Forces and potentials from energy bounds for ¹A₁′ and ³A₁′ in BeH₃⁵⁺ (centred triangle, R = 2.5 bohr)

Two electrons move in the continuum around fixed nuclei: H(1), H(2) and H(3) form an equilateral triangle, at a distance R from Be at its centre, where R = 2.5. In atomic units Ĥ = h₁ + h₂ + 1/r₁₂, with h = −∇²/2 − 4/r_Be − 1/r_H(1) − 1/r_H(2) − 1/r_H(3). Energies omit the nuclear repulsion, 3·4/2.5 + 3·1/4.33 ≈ 5.493. The point group is D3h, with Be at (0, 0, 0), H(1) at (2.50, 0, 0), H(2) at (−1.25, 2.17, 0) and H(3) at (−1.25, −2.17, 0). In each of the sectors ¹A₁′ (totally symmetric) and ³A₁′, the levels are E₀ ≤ E₁ ≤ …, with each multiplet counted once. What does an enclosure of E₀ prove about the exact state?

Bounds are rounded outwards (lower ones and ρ down, upper ones up), and the factor 2λ + 2c − s is rounded up. Relative widths come from the printed numbers.

Certified lower bounds on the levels of h include −9.205 (1a₁′), −3.225 (2a₁′), −2.209 (3a₁′) and −1.801 (4a₁′). Their sums bound the levels of Ĥ, as the repulsion is positive. Bazley's projection, 1/r₁₂ ≥ (Q r₁₂ Q)⁻¹ with Q spanned by the pairs of 39 orbitals, restores part of it:

sector | some low configurations without repulsion | Bazley's E₀ ≥ | Bazley's E₁ ≥
¹A₁′ | (1a₁′)² −18.410, 1a₁′ 2a₁′ −12.430, 1a₁′ 3a₁′ −11.414 | −16.279 | −11.669
³A₁′ | 1a₁′ 2a₁′ −12.430, 1a₁′ 3a₁′ −11.414, 1a₁′ 4a₁′ −11.006 | −11.747 | −10.935

A normalized ψ of K correlated Gaussians has λ = ⟨Ĥ⟩ and r = (Ĥ − λ)ψ. Even with half its kinetic energy, h is certified to stay above −19.7. So with T the electrons' kinetic energy and any s > 0, Ĥ + c ≥ (T + s)/2 for c = 39.4 + s/2. Given ρ ≤ E₁ and μ ≥ ⟨r|(Ĥ + c)⁻¹|r⟩, the weighted Temple inequality bounds λ − E₀ by ε = μ(ρ + c)/(ρ − λ). Where Bazley's bound on E₀ is closer, ε is the distance to that. The part χ of ψ orthogonal to the exact state lies above ρ and has ⟨χ|Ĥ − E₀|χ⟩ ≤ ε, so ‖χ‖² ≤ b = ε/(ρ − λ) and ⟨χ|T|χ⟩ ≤ τ = 2ε + (2λ + 2c − s)b. By hydrogen's inequality ⟨χ|1/r|χ⟩ ≤ ‖χ‖‖∇χ‖, its 1/r₁₂ is at most √(bτ), and its Σ1/r over both electrons twice that. For an operator A ≥ 0, √⟨A⟩ obeys the triangle inequality, so the exact mean lies between the two values (√⟨ψ|A|ψ⟩ ± √⟨χ|A|χ⟩)², once the larger is divided by 1 − b. Each step is rounded outwards, with μ covering the rounding of λ, and each ± has one more unit in its last digit for the rounding of the root before it.

¹A₁′ has ρ = −11.669, s = 10 and c = 44.4. Some smaller bases give:

K | λ | μ | ε | b | τ | √(T in ψ) ± √τ | exact T
16 | −16.0550 | 0.00163 | 0.0122 | 0.00279 | 0.155 | 3.695 ± 0.395 | [10.8, 16.8]
32 | −16.055625 | 9.16×10⁻⁵ | 0.000684 | 0.000156 | 0.00866 | 3.6953 ± 0.0932 | [12.9, 14.4]
64 | −16.0556593 | 3.94×10⁻⁶ | 0.0000294 | 6.71×10⁻⁶ | 0.000373 | 3.6953 ± 0.0195 | [13.51, 13.80]

At K = 128 (77 s), λ = −16.05566056 and μ = 4.73×10⁻⁷. Rounding up, ε = 0.00000353, b = 0.00000353/4.38666056 = 8.05×10⁻⁷, τ = 2·0.00000353 + 46.69·8.05×10⁻⁷ = 4.47×10⁻⁵ and √(bτ) = 6.00×10⁻⁶.

A | mean in ψ | its root ± √(bound in χ) | exact mean | relative width
T | 13.655042 | 3.69527 ± 0.00670 | [13.605, 13.705] | 0.73%
1/r₁₂ | 2.190785 | 1.48013 ± 0.00246 | [2.183, 2.199] | 0.73%
Σ1/r_Be | 7.375324 | 2.71575 ± 0.00348 | [7.356, 7.395] | 0.53%
Σ1/r_H(1) | 0.800064 | 0.89446 ± 0.00348 | [0.793, 0.807] | 1.7%

³A₁′ has ρ = −10.935, s = 10 and c = 44.4. Some smaller bases give:

K | λ | μ | ε | b | τ | √(T in ψ) ± √τ | exact T
16 | −11.731 | 0.00500 | 0.016 | 0.0202 | 1.15 | 3.05 ± 1.09 | [3, 18]
32 | −11.7339 | 0.000502 | 0.0131 | 0.0164 | 0.934 | 3.051 ± 0.968 | [4, 17]
64 | −11.73420 | 3.05×10⁻⁵ | 0.00128 | 0.00161 | 0.0917 | 3.051 ± 0.304 | [7.5, 11.3]

At K = 128 (69 s), λ = −11.734213 and μ = 3.13×10⁻⁶. Rounding up, ε = 0.000132, b = 0.000132/0.799213 = 0.000166, τ = 2·0.000132 + 55.34·0.000166 = 0.00946 and √(bτ) = 0.00126.

A | mean in ψ | its root ± √(bound in χ) | exact mean | relative width
T | 9.30707 | 3.0507 ± 0.0974 | [8.7, 10.0] | 14%
1/r₁₂ | 0.63989 | 0.7999 ± 0.0356 | [0.58, 0.70] | 19%
Σ1/r_Be | 4.78699 | 2.1879 ± 0.0503 | [4.56, 5.02] | 9.6%
Σ1/r_H(1) | 0.84441 | 0.9189 ± 0.0503 | [0.75, 0.94] | 23%

The total energy E is E₀ ∈ [λ − ε, λ] plus the centres' own [5.4928, 5.4929]. The virial theorem gives the force on a uniform stretch, −R dE/dR = E + ⟨T⟩:

state | E | E + ⟨T⟩ | dE/dR | the frame tends to
¹A₁′ | [−10.5629, −10.5627] | [3.0421, 3.1423] | [−1.257, −1.216] | expand
³A₁′ | [−6.2416, −6.2413] | [2.4584, 3.7587] | [−1.51, −0.98] | expand

The exact means are ordered (with overlapping ones in braces) as follows.
T: ³A₁′ < ¹A₁′
1/r₁₂: ³A₁′ < ¹A₁′
Σ1/r_Be: ³A₁′ < ¹A₁′
Σ1/r_H(1): {³A₁′, ¹A₁′}